A moment hierarchy for spins 1/2 on a polyhedron of 4 triangles, 8 quadrilaterals, 4 pentagons and 2 hexagons

All 22 sites have spin s = 1/2. H = Σ J Sᵢ·Sⱼ over 38 bonds:
J = 1 on the path 1–2–…–22, 1–3, 1–9, 2–10, 3–5, 4–11, 6–9, 6–11, 7–16, 8–15, 10–13, 12–17, 14–17, 14–21, 15–22, 16–19, 18–20, 20–22
It has 4,194,304 states and 8 site symmetries. Enclose its ground-state energy E₀.

Bounds are rounded outwards (lower ones down, upper ones up). Gaps and percentages come from the printed bounds.

Luttinger–Tisza. As a matrix, J + diag(μ) ⪰ 0 for μ = 2.07 on {1,2,4,5,18,19,21,22}, 1.39 on {3,20}, 3.95 on {6,9,10,11,14,15,16,17} and 3 on {7,8,12,13}. Then H + ½Σ μSᵢ² is a sum of squares, and E₀ ≥ −½Σ μ s(s+1) = −½(8×2.07×0.75 + 2×1.39×0.75 + 8×3.95×0.75 + 4×3×0.75) ≥ −23.603. With s² instead, unentangled states have ⟨H⟩ ≥ −7.868.

Or split H into solvable pieces and their symmetry images, and add up the minima. S(A) sums the spins on the sites A:
  0.5 S₆·S(5,7,9,11) ≥ −0.5×(1/2)×(2 + 1) = −0.75 [8 images]
  0.5 S₇·S(6,8,16) ≥ −0.5×(1/2)×(3/2 + 1) = −0.625; likewise S₈·S(7,9,15), S₁₂·S(11,13,17) and S₁₃·S(10,12,14)
  0.5 S(1,2,3)² ≥ 0.5×(1/2)×(3/2) = 0.375; likewise S(3,4,5)², S(18,19,20)² and S(20,21,22)²
  0.5 S₁·S₉ ≥ −0.5×(1/2)×(1/2 + 1) = −0.375; likewise S₂·S₁₀, S₄·S₁₁, S₅·S₆, S₁₄·S₂₁, S₁₅·S₂₂, S₁₆·S₁₉ and S₁₇·S₁₈
Pairs in several pieces get their full J: 2×0.5 = 1 on 1–9, 6–7, 6–9, 6–11, 7–8 (and pairs equivalent by symmetry). Subtract the squares' s(s+1) terms, 6×0.75 = 4.5. So E₀ ≥ −8×0.75 − 4×0.625 + 4×0.375 − 8×0.375 − 4.5 = −14.5. Luttinger–Tisza's optimum would make 0.5 S₆·S(5,7,9,11) ≈ −1.48, below its minimum.

Singlets on 1–9, 2–3, 4–11, 5–6, 7–8, 10–13, 12–17, 14–21, 15–22, 16–19, 18–20 give E₀ ≤ −11×0.75 = −8.25.

Matrix-product states of spin 0 keeping 10, 30, 100 and 300 multiplets (3 s) certify E₀ ≤ −11.720, −11.742, −11.746 and −11.746. From below, minimize ⟨H⟩ over moments that obey ⟨O†O⟩ ≥ 0 for O in a growing span of operators, and two commutator conditions that any ground state meets. Quadratics are Sᵢ·Sⱼ, Sᵢ×Sⱼ and the symmetric traceless tensors SᵢᵃSⱼᵇ. Gaps are relative to the best trial energy, −11.746:
  the identity and the 22 spins, which is Luttinger–Tisza with the best μ (39 moments, <0.1 s): E₀ ≥ −23.554, gap 101%
  + quadratics on the 38 bonds (315 moments, 0.3 s): E₀ ≥ −12.756, gap 8.6%
  + quadratics on 102 pairs within distance 2 (1490 moments, 3 s): E₀ ≥ −12.360, gap 5.2%
  + ⟨[H, Sᵢ·Sⱼ×Sₖ]⟩ = 0 on connected sites (1490 moments, 2 s): E₀ ≥ −12.356, gap 5.2%
  + ⟨[O†, [H, O]]⟩ ≥ 0 on bonds (1490 moments, 3 s): E₀ ≥ −12.295, gap 4.7%
So −0.5589 ≤ E₀/22 ≤ −0.5339. Entanglement gains at least −7.868 + 11.746 = 3.878, and the enclosure's width, 0.549, is 14% of that.

The quadratics gain 11.194 in reaching −12.360. That bound falls to −12.448 (under 1% of the gain lost) without Sᵢ·Sⱼ, falls to −12.638 (2% of the gain lost) without Sᵢ×Sⱼ and falls to −12.374 (under 1% of the gain lost) without the tensors.

Uncertified mean ⟨Sᵢ·Sⱼ⟩ in the last relaxation (trial state in brackets), for 58 of the 231 pairs:
  distance 1: −0.310 (−0.360) on 4 pairs like 1–2, −0.199 (−0.151) on 8 pairs like 1–3, −0.417 (−0.383) on 8 pairs like 1–9, −0.340 (−0.337) on 8 pairs like 6–7, −0.311 (−0.308) on 4 pairs like 6–9, −0.307 (−0.311) on 4 pairs like 6–11, −0.466 (−0.430) on 2 pairs like 7–8
  distance 2: 0.146 (0.168) on 4 pairs like 1–4
  distance 3: −0.168 (−0.163) on 8 pairs like 1–7
  distance 4: 0.155 (0.145) on 8 pairs like 1–12
The pieces' gap of 23% arises as the trial state's unrounded correlations give 0.5 S₆·S(5,7,9,11) ≈ −0.67 against −0.75, 0.5 S₇·S(6,8,16) ≈ −0.55 against −0.625, 0.5 S(1,2,3)² ≈ 0.46 against 0.375 and 0.5 S₁·S₉ ≈ −0.19 against −0.375.

With ⟨H⟩ at most the trial energy, quadratics and commutators certify that in any ground state ⟨Sᵢ·Sⱼ⟩, averaged over the 8 pairs like 1–3, is in [−0.313, −0.02], out of [−0.75, 0.25]. Likewise S(S+1) ≤ 8.2, so the total spin is at most 2.